Two electrons and a fixed charge of 1.2, lowest ³Pᵉ state: a lower bound from the local energy, built term by term

Electrons 1 and 2 move around a fixed nucleus of charge 1.2. Their distances from it are a and b, and from each other u, and ∇ acts on the coordinates of both. E is the lowest level with orbital angular momentum 1 and even parity. In atomic units
  H = −∇²/2 + V, with V = −6/(5a) − 6/(5b) + 1/u.
A large variational calculation gives E ≈ −0.201721 (computed), and the continuum for this symmetry starts at −0.18 (the symmetry rules out s orbitals). The task is to prove a lower bound without a basis set.

Use Hylleraas's coordinates s = a + b, t = a − b and u. Let p = ab, and let c = (a² + b² − u²)/(2ab) be the cosine of the angle at the nucleus. So V = 1/u − 6s/(5p), and the configurations are |t| ≤ u ≤ s. The Cartesian coordinates x₁, y₁, x₂, y₂ are measured from the nucleus. The lowest state with angular momentum 0 about the z axis is unique and has no nodes beyond those that its symmetry forces, so it is χ times a function of s, t and u that is even in t, where χ = x₁y₂ − y₁x₂. As ∇²χ = 0, ∇²(χf) = χΔf, where Δf = ∇²f + 2∇χ·∇f/χ. Then
  |∇s|² = 2, |∇t|² = 2, |∇u|² = 2, ∇s·∇t = 0, ∇s·∇u = s(1 − c)/u, ∇t·∇u = t(1 + c)/u, Δs = 4s/p, Δt = −4t/p, Δu = 8/u.

The local energy of φ = χ exp(−S) is
  W = Hφ/φ = V + ΔS/2 − |∇S|²/2.
For any state ψ of this form, integration by parts gives ⟨ψ|H − W|ψ⟩ = ∫|∇ψ − ψ∇φ/φ|²/2 ≥ 0, so E ≥ inf W (Barta's inequality). Here S must be finite inside the region. It may have cusps, but no kink across a surface, which would add a delta function to W. W is concave in the coefficients of S, so optimizing them is a convex problem with one constraint for each configuration, and only a few constraints are active. Adding a multiple of f to S changes W at the rate Δf/2 − ∇S·∇f. It can raise the best bound by at most its coefficient times the sum of these rates, weighted by the active constraints' Lagrange multipliers. Limits are for ε → 0⁺. Where W diverges, the constraint is that its leading coefficient is not negative, and the rates are those of that coefficient. The rates use the printed coefficients. Multipliers and optimized values are only computed. The multipliers add up to 1, apart from those where W diverges, and negligible ones are left out. “Proved” means that W ≥ the bound, with its denominators cleared, was verified rigorously for all configurations by Bernstein subdivision. Proved bounds are rounded down, and the gaps and their percentages come from the bounds and E as printed.

Start with S = αs + βu, for which
  W = (4β + 1)/u − α² − β² − αβs(1 − c)/u + 2(5α − 3)s/(5p).
With β = 0 and α = 0.6, E ≥ −0.36 is proved, which leaves a gap of 0.16 to the computed E.
At the optimum, the active constraints are:
  (1) s = 2/ε, t = 1/ε, u = 1/ε (both far away, in line on the same side of the nucleus): W → −α² − β², multiplier 1
  (2) s = 10 + ε, t = 10, u = 10 (electron 2 at the nucleus, in line on the same side of the nucleus): εW → 4α − 2.4, multiplier 0.3

Each new term comes from a scan of simple ones, with constants sized from the variational wave function. Every candidate in turn is added, with all the coefficients roughly optimized, and one is picked by how much of the gap it closes, with a penalty for a long Δf. The other candidates shown are sampled afterwards, favouring those that gain, but leaving out any that beat it or nearly tie. Pairs of the candidates shown are tried too, though some may be skipped. A pair is kept only if it looks clearly better than those tried that include the term picked and have no tiny coefficient. The search also tries dropping a term that it added earlier, or changing any constant in it. These tries are reported only when they are adopted.

Round 1. About 80 candidates are tried for a term γf, including these:
  f = t²/(5 + s), Δf = 4/(5 + s) − 8t²/(p(5 + s)) − 4st²/(p(5 + s)²) + 4t²/(5 + s)³.
  f = t²/(s + u), Δf = 4(s²u − 4st² − 7t²u)/(u(s + u)(s² − t²)).
  f = t²u/s², Δf = 8t²(1 + c)/(s²u) + 4u/s² + 12t²u/s⁴ − 16t²u/(s²p).
  f = t²/(10 + s), Δf = 4/(10 + s) − 8t²/(p(10 + s)) − 4st²/(p(10 + s)²) + 4t²/(10 + s)³.
  f = a²/(20 + a) + b²/(20 + b), Δf = 10/(20 + a) − 8a/(20 + a)² + 2a²/(20 + a)³ + 10/(20 + b) − 8b/(20 + b)² + 2b²/(20 + b)³.
With all the coefficients optimized again:
  f | rates at (1), (2) | weighted sum | best γ | bound
  t²/(5 + s) | 0.3, −7.1 | −1.8 | no gain (meaning under about 1% of what is left to gain)
  t²/(s + u) | 0.13, −5 | −1.4 | −0.083 | −0.274
  t²u/s² | 0.3, −16 | −4.5 | −0.031 | −0.310
  t²/(10 + s) | 0.3, −5 | −1.2 | no gain
  a²/(20 + a) + b²/(20 + b) | −1.2, 0 | −1.2 | −0.52 | −0.241
Keep a²/(20 + a) + b²/(20 + b), so that S = αs + βu + γ(a²/(20 + a) + b²/(20 + b)).
With γ = −0.5, β = −0.03 and α = 0.7, E ≥ −0.243 is proved, which leaves a gap of 0.041.
At the optimum, the active constraints are:
  (1) s = 9, t = 0.35, u = 9 (in line on opposite sides of the nucleus): multiplier 0.53
  (2) s = 21.7, t = 17.1, u = 17.1 (in line on the same side of the nucleus): multiplier 0.47

Round 2. About 80 candidates are tried for a term δf, including these:
  f = t²/(3 + u), Δf = 4/(3 + u) − 8t²/(p(3 + u)) − 4t²(3 + c)/(u(3 + u)²) + 4t²/(3 + u)³.
  f = u²/(10 + s)³, Δf = 20/(10 + s)³ − 12s(1 − c)/(10 + s)⁴ − 12su²/(p(10 + s)⁴) + 24u²/(10 + s)⁵.
  f = ln(50 + s²), Δf = 4/(50 + s²) + 8s²/(p(50 + s²)) − 8s²/(50 + s²)².
  f = u²/(5 + s)³, Δf = 20/(5 + s)³ − 12s(1 − c)/(5 + s)⁴ − 12su²/(p(5 + s)⁴) + 24u²/(5 + s)⁵.
  f = u³/s², Δf = 12u(2 + c)/s² + 12u³/s⁴ − 8u³/(s²p).
One more from the sample is left out, because its weighted sum of rates is unreliable.
With all the coefficients optimized again:
  f | rates at (1), (2) | weighted sum | best δ | bound
  t²/(3 + u) | 0.17, −1.1 | −0.43 | −0.072 | −0.220
  u²/(10 + s)³ | −0.0014, 0.00075 | −0.00039 | −32 | −0.233
  ln(50 + s²) | −0.020, 0.00037 | −0.010 | −0.65 | −0.239
  u²/(5 + s)³ | −0.0032, 0.0013 | −0.0011 | −12 | −0.233
  u³/s² | −1.5, 1.4 | −0.14 | −0.017 | −0.239
Keep t²/(3 + u), so that S = αs + βu + γ(a²/(20 + a) + b²/(20 + b)) + δt²/(3 + u).
With δ = −0.07, γ = −0.3, β = −0.08 and α = 0.6, E ≥ −0.2212 is proved, which leaves a gap of 0.019.
At the optimum, the active constraints are:
  (1) s = 23.4, t = 15.7, u = 17.3 (50° apart as seen from the nucleus): multiplier 0.51
  (2) s = 7.5, t = 0, u = 7.5 (in line on opposite sides of the nucleus): multiplier 0.49
  (3) s = ε + ε², t = ε, u = ε (both at the nucleus, in line on the same side of the nucleus): ε²W → 4α − 2.4, multiplier 0.012
Constraint (2) lies on s = u, t = 0, where
  W = (40α + 20β − 19)/(5u) + 10γ/(20 + 0.5u) − 4γu/(20 + 0.5u)² + γu²/(2(20 + 0.5u)³) + 2δ/(3 + u) − (α + β + γu/(20 + 0.5u) − 0.25γu²/(20 + 0.5u)²)².

Round 3. About 80 candidates are tried for a term ηf, including these:
  f = ln(5 + s), Δf = 4s/(p(5 + s)) − 2/(5 + s)².
  f = t²/(10 + s)³, Δf = 4/(10 + s)³ − 8t²/(p(10 + s)³) − 12st²/(p(10 + s)⁴) + 24t²/(10 + s)⁵.
  f = t²u/(5 + s)², Δf = 4t²(3 + c)/(u(5 + s)²) + 4u/(5 + s)² − 8t²u/(p(5 + s)²) + 4st²(c − 1)/(u(5 + s)³) − 8st²u/(p(5 + s)³) + 12t²u/(5 + s)⁴.
  f = u²/s, Δf = 4(4 + c)/s + 4u²/s³ − 4u²/(sp).
With all the coefficients optimized again:
  f | rates at (1), (2), (3) | weighted sum | best η | bound
  ln(5 + s) | −0.010, 0.0097, 0.8 | 0.0093 | 1.4 | −0.2146
  t²/(10 + s)³ | 0.00026, 0.00037, 0 | 0.00031 | 22 | −0.2150
  t²u/(5 + s)² | 0.33, 0.096, 0 | 0.22 | 0.024 | −0.2167
  u²/s | 0.77, −0.87, −4 | −0.082 | −0.014 | −0.2196
Keep ln(5 + s), so that S = αs + βu + γ(a²/(20 + a) + b²/(20 + b)) + δt²/(3 + u) + η ln(5 + s).
With η = 1.4, δ = −0.1, γ = 0.009, β = −0.092 and α = 0.4, E ≥ −0.2148 is proved, which leaves a gap of 0.013.
At the optimum, the active constraints are:
  (1) s = 15.9, t = 9.5, u = 12.1 (72° apart as seen from the nucleus): multiplier 0.62
  (2) s = 7.1, t = 0, u = 6.5 (133° apart as seen from the nucleus): multiplier 0.35
  (3) s = 1/ε² + 1/ε, t = 1/ε², u = 1/ε² + 1/ε (both far away, in line on opposite sides of the nucleus): W → −α² − 2αβ − 2αγ + 2αδ − β² − 2βγ + 2βδ − γ² + 2γδ − 5δ², multiplier 0.03
  (4) s = 1/ε + ε, t = 1/ε, u = 1/ε (electron 2 at the nucleus, electron 1 far away, in line on the same side of the nucleus): εW → 4α − 8δ − 2.4, multiplier 0.0013
Constraint (2) lies on t = 0, where
  W = −β²(s² − u²)/s² + 8(5α − 3)/(5s) + (4β + 1)/u + 10γ/(20 + 0.5s) − 4γs/(20 + 0.5s)² + γs²/(2(20 + 0.5s)³) + 2δ/(3 + u) + 8η/(s(5 + s)) − η/(5 + s)² − (α + βu/s + γs/(20 + 0.5s) − 0.25γs²/(20 + 0.5s)² + η/(5 + s))².

Round 4. The term a²/(20 + a) + b²/(20 + b) now adds little, as the others alone can reach −0.2146.
Drop it, so that S = αs + βu + δt²/(3 + u) + η ln(5 + s).
With η = 1.3, δ = −0.1, β = −0.092 and α = 0.41, E ≥ −0.2149 is proved, which leaves a gap of 0.013.
At the optimum, the active constraints are:
  (1) s = 17, t = 10.3, u = 12.9 (70° apart as seen from the nucleus): multiplier 0.602
  (2) s = 7.1, t = 0, u = 6.6 (137° apart as seen from the nucleus): multiplier 0.39
  (3) s = 1/ε² + 1/ε, t = 1/ε², u = 1/ε² + 1/ε (both far away, in line on opposite sides of the nucleus): W → −α² − 2αβ + 2αδ − β² + 2βδ − 5δ², multiplier 0.008

Round 5. About 80 candidates are tried for a term γf, including these:
  f = u²/(200 + s²), Δf = 20/(200 + s²) − 8s²(1 − c)/(200 + s²)² − 4u²/(200 + s²)² − 8s²u²/(p(200 + s²)²) + 16s²u²/(200 + s²)³.
  f = ln(300 + u²), Δf = 20/(300 + u²) − 8u²/(300 + u²)².
  f = u²/(3 + u), Δf = 20/(3 + u) − 16u/(3 + u)² + 4u²/(3 + u)³.
  f = u²/(500 + s²), Δf = 20/(500 + s²) − 8s²(1 − c)/(500 + s²)² − 4u²/(500 + s²)² − 8s²u²/(p(500 + s²)²) + 16s²u²/(500 + s²)³.
With all the coefficients optimized again:
  f | rates at (1), (2), (3) | weighted sum | best γ | bound
  u²/(200 + s²) | 0.014, −0.0095, 0 | 0.0047 | 0.43 | −0.2135
  ln(300 + u²) | 0.0090, −0.0023, 0 | 0.0045 | 1.1 | −0.2119
  u²/(3 + u) | 0.14, −0.13, −0.84 | 0.027 | 0.17 | −0.2130
  u²/(500 + s²) | 0.0075, −0.0024, 0 | 0.0036 | 0.74 | −0.2128
Keep ln(300 + u²), so that S = αs + βu + δt²/(3 + u) + η ln(5 + s) + γ ln(300 + u²).
With γ = 1, η = 1.6, δ = −0.105, β = −0.14 and α = 0.39, E ≥ −0.2123 is proved, which leaves a gap of 0.011.
At the optimum, the active constraints are:
  (1) s = 17.4, t = 11.1, u = 14.6 (90° apart as seen from the nucleus): multiplier 0.55
  (2) s = 7.5, t = 0, u = 6 (106° apart as seen from the nucleus): multiplier 0.39
  (3) s = 2100, t = 2000, u = 2000 (in line on the same side of the nucleus): multiplier 0.06
  (4) s = 1/ε + ε, t = 1/ε, u = 1/ε (electron 2 at the nucleus, electron 1 far away, in line on the same side of the nucleus): εW → 4α − 8δ − 2.4, multiplier 0.0061
Constraint (3) lies on u = t, where
  W = (4β + 1)/t + 2δ/(3 + t) − 16δt²/((3 + t)(s² − t²)) − 8δt/(3 + t)² + 2δt²/(3 + t)³ + 10γ/(300 + t²) − 4γt²/(300 + t²)² + 8ηs/((5 + s)(s² − t²)) − η/(5 + s)² + 8(5α − 3)s/(5(s² − t²)) − (α + η/(5 + s))² − (β + 2δt/(3 + t) − δt²/(3 + t)² + 2γt/(300 + t²))².

Round 6. About 70 candidates are tried for a term ζf, including these:
  f = a²/(5 + a) + b²/(5 + b), Δf = 10/(5 + a) − 8a/(5 + a)² + 2a²/(5 + a)³ + 10/(5 + b) − 8b/(5 + b)² + 2b²/(5 + b)³.
  f = t²/(5 + s)³, Δf = 4/(5 + s)³ − 8t²/(p(5 + s)³) − 12st²/(p(5 + s)⁴) + 24t²/(5 + s)⁵.
  f = t²/(30 + s)³, Δf = 4/(30 + s)³ − 8t²/(p(30 + s)³) − 12st²/(p(30 + s)⁴) + 24t²/(30 + s)⁵.
  f = ln(50 + s²).
With all the coefficients optimized again:
  f | rates at (1), (2), (3), (4) | weighted sum | best ζ | bound
  a²/(5 + a) + b²/(5 + b) | −0.0574, 0.208, −0.735, 0 | 0.0055 | no gain
  t²/(5 + s)³ | 0.00019, 0.0010, 0.00000065, 0 | 0.00049 | 6.8 | −0.2105
  t²/(30 + s)³ | −0.0000092, 0.000038, 0.00000062, 0 | 0.0000098 | no gain
  ln(50 + s²) | −0.014, 0.027, −0.00071, 0 | 0.0028 | 0.30 | −0.2114
Keep t²/(5 + s)³, so that S = αs + βu + δt²/(3 + u) + η ln(5 + s) + γ ln(300 + u²) + ζt²/(5 + s)³.
With ζ = 7, γ = 1, η = 1.9, δ = −0.124, β = −0.136 and α = 0.378, E ≥ −0.2109 is proved, which leaves a gap of 0.0092.
At the optimum, the active constraints are:
  (1) s = 10.9, t = 4.7, u = 8.5 (92° apart as seen from the nucleus): multiplier 0.807
  (2) s = 15.1, t = 11.6, u = 15.1 (in line on opposite sides of the nucleus): multiplier 0.1
  (3) s = 2/ε, t = 1/ε, u = 1/ε (both far away, in line on the same side of the nucleus): W → −α² − β² − 2βδ − δ², multiplier 0.09
  (4) s = 14.7, t = 9.8, u = 13.5 (116° apart as seen from the nucleus): multiplier 0.003
  (5) s = 5 + ε, t = 5, u = 5 (electron 2 at the nucleus, in line on the same side of the nucleus): εW → 4α − 5δ − 0.07ζ + 0.4η − 2.4, multiplier 0.000042

Round 7. About 70 candidates are tried for a term κf, including these:
  f = u²/(200 + s²).
  f = t²/(30 + s), Δf = 4/(30 + s) − 8t²/(p(30 + s)) − 4st²/(p(30 + s)²) + 4t²/(30 + s)³.
  f = ln(200 + s²), Δf = 4/(200 + s²) + 8s²/(p(200 + s²)) − 8s²/(200 + s²)².
  f = ln(3 + u), Δf = 8/(u(3 + u)) − 2/(3 + u)².
Two more from the sample are left out, because their weighted sums of rates are unreliable.
With all the coefficients optimized again:
  f | rates at (1), (2), (3), (4), (5) | weighted sum | best κ | bound
  u²/(200 + s²) | 0.0021, −0.061, 0, −0.023, −0.020 | −0.0045 | −0.20 | −0.2102
  t²/(30 + s) | 0.0076, −0.35, 0.71, −0.13, −1.2 | 0.035 | no gain
  ln(200 + s²) | 0.0025, 0.031, 0, 0.0079, 0.18 | 0.0051 | 0.31 | −0.2095
  ln(3 + u) | −0.0073, −0.036, 0, −0.022, 0 | −0.0096 | −0.19 | −0.2094
Keep ln(3 + u), so that S = αs + βu + δt²/(3 + u) + η ln(5 + s) + γ ln(300 + u²) + ζt²/(5 + s)³ + κ ln(3 + u).
With κ = −0.2, ζ = 6, γ = 0.9, η = 1.7, δ = −0.12, β = −0.121 and α = 0.388, E ≥ −0.2096 is proved, which leaves a gap of 0.0079.
At the optimum, the active constraints are:
  (1) s = 9.4, t = 3.2, u = 6.5 (80° apart as seen from the nucleus): multiplier 0.49
  (2) s = 18.3, t = 12.5, u = 16.4 (105° apart as seen from the nucleus): multiplier 0.47
  (3) s = 2/ε, t = 1/ε, u = 1/ε (both far away, in line on the same side of the nucleus): W → −α² − β² − 2βδ − δ², multiplier 0.02
  (4) s = 1/ε² + 1/ε, t = 1/ε², u = 1/ε² + 1/ε (both far away, in line on opposite sides of the nucleus): W → −α² − 2αβ + 2αδ − β² + 2βδ − 5δ², multiplier 0.02
  (5) s = 5 + ε, t = 5, u = 5 (electron 2 at the nucleus, in line on the same side of the nucleus): εW → 4α − 5δ − 0.07ζ + 0.4η − 2.4, multiplier 0.0034

Round 8. About 70 candidates are tried for a term νf, including these:
  f = st²/(200 + s² + t²), Δf = 4s/(200 + s² + t²) − 4st²/(p(200 + s² + t²)) − 32st²/(200 + s² + t²)² − 8s³t²/(p(200 + s² + t²)²) + 8st⁴/(p(200 + s² + t²)²) + 16s³t²/(200 + s² + t²)³ + 16st⁴/(200 + s² + t²)³.
  f = u²/(50 + s²), Δf = 20/(50 + s²) − 8s²(1 − c)/(50 + s²)² − 4u²/(50 + s²)² − 8s²u²/(p(50 + s²)²) + 16s²u²/(50 + s²)³.
  f = t⁴/s³, Δf = 24t²/s³ + 24t⁴/s⁵ − 28t⁴/(s³p).
  f = ln(30 + u²), Δf = 20/(30 + u²) − 8u²/(30 + u²)².
  f = st²/(500 + s² + t²), Δf = 4s/(500 + s² + t²) − 4st²/(p(500 + s² + t²)) − 32st²/(500 + s² + t²)² − 8s³t²/(p(500 + s² + t²)²) + 8st⁴/(p(500 + s² + t²)²) + 16s³t²/(500 + s² + t²)³ + 16st⁴/(500 + s² + t²)³.
  f = t²/(10 + s).
  f = u³/s².
With all the coefficients optimized again:
  f | rates at (1), (2), (3), (4), (5) | weighted sum | best ν | bound
  st²/(200 + s² + t²) | 0.023, −0.14, 0.40, 0.24, −0.4 | −0.043 | −0.072 | −0.2068
  u²/(50 + s²) | 0.027, −0.016, 0, 0, −0.18 | 0.0051 | 0.041 | −0.2092
  t⁴/s³ | 0.14, 0.15, 0.39, 4.2, −28 | 0.14 | 0.0030 | −0.2091
  ln(30 + u²) | 0.040, −0.033, 0, 0, 0 | 0.0041 | 0.10 | −0.2090
  st²/(500 + s² + t²) | 0.015, −0.10, 0.40, 0.24, −0.18 | −0.027 | −0.095 | −0.2079
  t²/(10 + s) | 0.0588, −0.135, 0.676, 1.73, −3.11 | 0.0029 | no gain
  u³/s² | 0.60, −0.39, 0.56, −0.77, −8 | 0.079 | no gain
Keep st²/(200 + s² + t²), so that S = αs + βu + δt²/(3 + u) + η ln(5 + s) + γ ln(300 + u²) + ζt²/(5 + s)³ + κ ln(3 + u) + νst²/(200 + s² + t²).
With ν = −0.07, κ = −0.42, ζ = 4, γ = 0.8, η = 1.65, δ = −0.09, β = −0.089 and α = 0.387, E ≥ −0.2071 is proved, which leaves a gap of 0.0054.

In all, S = 0.387s − 0.089u − 0.09t²/(3 + u) + 1.65 ln(5 + s) + 0.8 ln(300 + u²) + 4t²/(5 + s)³ − 0.42 ln(3 + u) − 0.07st²/(200 + s² + t²)
gives E ≥ −0.2071. The gap is 3.4% of the first one, and 25% of the binding energy. Optimized, all the terms give −0.2068, and leaving out one that was added earlier would give:
  without t²/(3 + u): −0.270
  without ln(5 + s): −0.360
  without ln(300 + u²): −0.2104
  without t²/(5 + s)³: −0.2085
  without ln(3 + u): −0.2104